Density-matrix bounds for singlet SbCl as its bond stretches, (12e, 8o)

The bond length is set to r = 2, 2.36, 2.8, 3.4, 4 and 4.7 Å. At each point H is the Coulomb Hamiltonian of 12 electrons in the 8 natural orbitals of a ¹A₂ CASSCF/def2-SVP (core potential on Sb) solution, with 14 inner orbitals (7 a₁, 1 a₂, 3 b₁, 3 b₂) kept full. This finite model is defined by its integrals in double precision, and its lower bounds say nothing about the continuum.

Orbitals at 2.36 Å (C2v labels; main atomic weights):
1 (a₁): Cl 3sσ
2 (a₁): Sb 5sσ
3 (b₁), 4 (b₂): Cl 3pπ
5 (a₁): σ; Cl 3p 69%, Sb 5p 26%
6 (b₁), 7 (b₂): Sb 5pπ
8 (a₁): σ*; Sb 5p 61%, Cl 3p 23%

E(r) is H's lowest singlet eigenvalue, in millihartree (mEh) from −698.586 hartree. The correlation energy will mean its depth below Φ, the closed-shell determinant of these orbitals with most weight in that state (or the lowest, where none has any). How do the lower bounds hold up along this path, and what do they prove about its shape?

Energy bounds are rounded outwards (lower ones down, upper ones up). The gaps and percentages that follow come from the printed numbers.

⟨H⟩ is linear in the one- and two-electron density matrices (the moments), so its minimum under conditions that every state obeys is a lower bound, here certified in interval arithmetic. The minimizing moments are called the optimum. With annihilators a, occupations n = a†a and their total N, ⟨B†B⟩ ≥ 0 for any linear combination B of monomials aa (D), a†a† (Q) or a†a (G). For aaa (T1) or a†aa (T2), the three-electron terms cancel in ⟨B†B + BB†⟩ ≥ 0. The moments are spin-invariant, and obey the sum rules ⟨X(N − 12)⟩ = ⟨XS_z⟩ = 0 for X = 1 or a†a.

Full CI gives the trial state Ψ (¹A₂), which is numerically exact, so the gaps below are the lower bounds' own slack.
r | natural occupations | weight of Φ | correlation energy | E ≤
2 Å | 2.00 2.00 1.99 1.99 1.99 1.00 1.00 0.02 | < 0.01 | 34.2 | 30.288
2.36 Å | 2.00 2.00 1.99 1.99 1.97 1.01 1.01 0.03 | < 0.01 | 40.0 | −39.972
2.8 Å | 2.00 2.00 1.99 1.99 1.93 1.01 1.01 0.08 | < 0.01 | 48.4 | −18.085
3.4 Å | 2.00 2.00 1.98 1.98 1.76 1.02 1.02 0.25 | < 0.01 | 69.6 | 29.263
4 Å | 2.00 2.00 1.98 1.98 1.43 1.01 1.01 0.58 | < 0.01 | 108 | 51.810
4.7 Å | 2.00 2.00 1.99 1.99 1.16 1.00 1.00 0.84 | < 0.01 | 149 | 57.791
At every point, Φ is a poor reference. It may lie well above the Hartree–Fock determinant, which would make the relative gaps there look smaller.

Lower bounds, with each gap as a share of the correlation energy:
r | DQ | DQG | DQG+T1 | DQG+T1+T2
2 Å | −7.4 (110%) | 29.267 (3.0%) | 29.463 (2.4%) | 30.254 (0.099%)
2.36 Å | −90.5 (126%) | −41.076 (2.8%) | −40.757 (2.0%) | −40.002 (0.075%)
2.8 Å | −86.3 (141%) | −19.176 (2.3%) | −18.878 (1.6%) | −18.104 (0.039%)
3.4 Å | −86.5 (166%) | 28.393 (1.3%) | 28.639 (0.90%) | 29.255 (0.011%)
4 Å | −104.8 (145%) | 51.167 (0.60%) | 51.568 (0.22%) | 51.804 (0.0056%)
4.7 Å | −117.1 (117%) | 57.329 (0.31%) | 57.740 (0.034%) | 57.788 (0.0020%)
mean seconds | 0.05 | 0.1 | 0.2 | 1.5

Next is the DQG optimum, uncertified. An eigenvalue is the least value of a condition's mean square over B with coefficients of norm 1 (– if above −10⁻⁵). At every point another singlet is so close that the optimum may resemble a mixture of states.
r | DQG gap | largest difference from Ψ's occupations | T1 eigenvalue | T2 eigenvalue | gap closed by T1
2 Å | 1.021 | 0.0017 | −0.00089 | −0.0019 | 19%
2.36 Å | 1.104 | 0.0029 | −0.0022 | −0.0040 | 29%
2.8 Å | 1.091 | 0.0039 | −0.0050 | −0.0079 | 27%
3.4 Å | 0.870 | 0.0049 | −0.014 | −0.021 | 28%
4 Å | 0.643 | 0.035 | −0.039 | −0.062 | 62%
4.7 Å | 0.462 | 0.15 | −0.093 | −0.14 | 89%

At 2.36 Å, where the DQG gap is largest in mEh, Ψ has the leading weights |22222110⟩ 0.976, |22220112⟩ 0.0097, |22121211⟩ 0.0048 (digits are occupations of that point's natural orbitals, in order). The DQG optimum violates T2, for example on orbitals 5 [σ] and 8 [σ*]. For B = a†₈↓a₈↑a₅↑ (braces are anticommutators), {B†, B} = n₅↑n₈↑(1−n₈↓) + (1−n₅↑)(1−n₈↑)n₈↓ = n₈↓ + n₅↑n₈↑ − n₅↑n₈↓ − n₈↑n₈↓ has the mean 0.0001 in Ψ, but −0.0009 in that optimum. Alone, this inequality gives E ≥ −40.937, closing 13% of the gap.

That optimum also violates T1, for example on orbitals 2 [Sb 5sσ], 5 [σ] and 8 [σ*]. Take B₁ = a₈↑a₂↓a₂↑ and B₂ = a₈↑a₅↓a₅↑.
rounded mean of | Ψ | DQG
{B₁†, B₁} = n₂↑n₂↓n₈↑ + (1−n₂↑)(1−n₂↓)(1−n₈↑) = 1 − n₂↑ − n₂↓ − n₈↑ + n₂↑n₂↓ + n₂↑n₈↑ + n₂↓n₈↑ | 0.0158 | 0.0150
{B₂†, B₂} = n₅↑n₅↓n₈↑ + (1−n₅↑)(1−n₅↓)(1−n₈↑) | 0.0021 | 0.0006
{B₁†, B₂} = [n₈↑ + (1−n₈↑)]a†₂↑a†₂↓a₅↓a₅↑ = a†₂↑a†₂↓a₅↓a₅↑ | 0.0037 | 0.0046
In the last column the cross term's size exceeds the Cauchy–Schwarz limit √(0.0150×0.0006) = 0.0030. For B = B₁ − 3B₂, ⟨B†B + BB†⟩ = 0.0150 + 9×0.0006 − 6×0.0046 = −0.0072, against 0.0125 in Ψ. Alone, this 2×2 block gives E ≥ −41.025, closing 4.6% of the gap.

At 4.7 Å, Ψ has the leading weights |22222110⟩ 0.571, |22220112⟩ 0.411, |22221111⟩ 0.0039. The DQG optimum violates T2, for example on orbitals 5 [σ], 6, 7 [Sb 5pπ] and 8 [σ*]. Take B₁ = a†₈↓a₇↑a₆↑ and B₂ = a†₅↓a₇↑a₆↑.
rounded mean of | Ψ | DQG
{B₁†, B₁} = n₆↑n₇↑(1−n₈↓) + (1−n₆↑)(1−n₇↑)n₈↓ = n₈↓ + n₆↑n₇↑ − n₆↑n₈↓ − n₇↑n₈↓ | 0.004 | 0.204
{B₂†, B₂} = (1−n₅↓)n₆↑n₇↑ + n₅↓(1−n₆↑)(1−n₇↑) | 0.004 | −0.004
{B₁†, B₂} = −[n₆↑n₇↑ − (1−n₆↑)(1−n₇↑)]a†₅↓a₈↓ = (1 − n₆↑ − n₇↑)a†₅↓a₈↓ | 0.003 | 0.085
The last column's −0.004 for B₂ is already impossible, and the cross term makes it worse. For B = B₁ − 2B₂, ⟨B†B + BB†⟩ = 0.204 − 4×0.004 − 4×0.085 = −0.152, against 0.008 in Ψ. Alone, this 2×2 block, the better of two tried, gives E ≥ 57.382, closing 11% of the gap.

One point's lower bound and another's upper bound enclose E(4.7 Å) − E(2.36 Å), which the trial energies put at 97.763.
conditions | at least | at most | width over that
DQG | 57.329 − (−39.972) = 97.301 | 57.791 − (−41.076) = 98.867 | 1.6%
DQG+T1 | 57.740 − (−39.972) = 97.712 | 57.791 − (−40.757) = 98.548 | 0.86%
DQG+T1+T2 | 57.788 − (−39.972) = 97.76 | 57.791 − (−40.002) = 97.793 | 0.034%
DQG proves that 2.36 Å is the lowest of these points in this orbital space, whereas DQ cannot rule out 2.8 Å, 3.4 Å, 4 Å or 4.7 Å.